Rydberg blockade on a 17-site patch of the square lattice, at detuning Δ = 1

17 atoms sit on a square grid of spacing 1 (dots are empty):
  .  1  2  .  .
  3  4  5  6  .
  7  8  9 10 11
  . 12 13 14 15
  .  . 16 17  .
A radius of 1.6 blockades 46 pairs. No such pair may be doubly excited. In units of half the Rabi frequency, H = −Σ σˣᵢ − Δk on the allowed configurations, where k counts excited atoms and Δ = 1. Bound the lowest energy E₀.

Bounds, including those on Hψ/ψ, ⟨k⟩ and the cliques' levels, are rounded outwards (lower ones down, upper ones up). Widths come from the printed bounds.

Keeping the blockade only inside the cliques {1,2}, {3,4,7,8}, {5,6,9,10}, {11,15}, {12}, {13,14,16,17} enlarges the space, which can only lower the energy. Each clique is then a superatom whose drive grows as √size, with lowest level −(1 + √(1 + 4×4))/2 > −2.562, −(1 + √(1 + 4×2))/2 = −2 and −(1 + √(1 + 4×1))/2 > −1.619, so E₀ ≥ −3×2.562 − 2×2 − 1.619 = −13.305.

Off-diagonal elements are ≤ 0, so E₀ ≥ min Hψ/ψ for any ψ > 0 (Barta). The N(k) configurations with k excitations leave at most F(k) atoms free to be excited. Take ψ = 0.71ᵏ. Then Hψ/ψ (last column) is lowest for an excited set that leaves the most free:
k | N | such a set | its free atoms | F | −k/0.71 − k − 0.71F ≥
0 | 1 | {} | {1…17} | 17 | −12.07
1 | 17 | {1} | {6…17} | 12 | −10.93
2 | 90 | {1,7} | {6,9,10,11,13…17} | 9 | −11.21
3 | 174 | {1,6,7} | {13…17} | 5 | −10.78
4 | 110 | {1,6,7,15} | {13,16} | 2 | −11.06
5 | 15 | {1,6,7,13,15} | {} | 0 | −12.05
So this ψ gives E₀ ≥ −12.07. From above, ψ = 0.7ᵏ weights the rows by N×0.49ᵏ ≈ 1, 8.33, 21.6, 20.5, 6.34, 0.424. The unrounded weights give ⟨k⟩ ≥ 2.414, so E₀ ≤ −(1 + 2/0.7)⟨k⟩ ≤ −9.31.

Now let ψ be any function of k. Barta gives E₀ ≥ −11.05 if every ratio r(k) = ψ(k+1)/ψ(k) has F(k)r(k) ≤ 11.05 − k − k/r(k−1). Rounding each down:
  r(0) = 11.05/17 → 0.65
  r(1) = (11.05 − 1 − 1/0.65)/12 → 0.709
  r(2) = (11.05 − 2 − 2/0.709)/9 → 0.692
  r(3) = (11.05 − 3 − 3/0.692)/5 → 0.742
  r(4) = (11.05 − 4 − 4/0.742)/2 → 0.829
and finally 11.05 − 5 − 5/0.829 ≈ 0.019 ≥ 0. This is a tridiagonal eigenproblem with squared off-diagonals (k+1)F(k) = 17, 24, 27, 20, 10. Rayleigh's upper bound replaces F(k) by its mean (k+1)N(k+1)/N(k), giving 17, 2²×90/17 ≈ 21.2, 3²×174/90 ≈ 17.4, 4²×110/174 ≈ 10.1, 5²×15/110 ≈ 3.41.

Or each excited atom brings its own factor:
atoms | neighbours | factor | true occupation ≈
1, 3, 15, 17 | 1: {2,3,4,5} | 0.8 | 0.21
2, 7, 11, 16 | 2: {1,4,5,6} | 0.8 | 0.32
6, 12 | 6: {2,5,9,10,11} | 0.87 | 0.10
4, 14 | 4: {1,2,3,5,7,8,9} | 0.37 | 0.02
5, 8, 10, 13 | 5: {1,2,4,6,8,9,10} | 0.56 | 0.05
9 | 9: {4,5,6,8,10,12,13,14} | 0.59 | 0.29
Of the 407 configurations, none is worse than the first of these three:
  none excited, all free: −8×0.8 − 2×0.37 − 4×0.56 − 2×0.87 − 0.59 ≥ −11.710
  {4,6,12,14} excited, none free: −4 − 2/0.37 − 2/0.87 ≥ −11.705
  {2,7,9,11,16} excited, none free: −5 − 4/0.8 − 1/0.59 ≥ −11.695
So E₀ ≥ −11.710, against −12.07 with one factor.

Barta's and Rayleigh's bounds, each optimized separately, with parameters counted after symmetry and widths relative to the 4.7439 that driving provably gains below −5:
  ψ(k), from the two tridiagonal eigenvalues (5 parameters): [−11.0463, −9.3816], 35%
  a factor per excited atom (6 parameters): [−11.6965, −9.6398], 43%
  × a function of k (10 parameters): [−10.6329, −9.6671], 20%
  × a factor per free atom (16 parameters): [−10.0314, −9.7326], 6.3%
  × pair factors at distance 2 in the blockade graph (30 parameters): [−9.9082, −9.7363], 3.6%
  eigenvector (all 407 configurations): [−9.7440, −9.7439]

Eigenvectors also give E₀ ≥ −9.0736 at Δ = 0.75 and −10.4877 at 1.25. By concavity in Δ, the ground state's ⟨k⟩ lies between 4(9.7439 − 9.0736) = 2.6812 and 4(10.4877 − 9.7439) = 2.9752.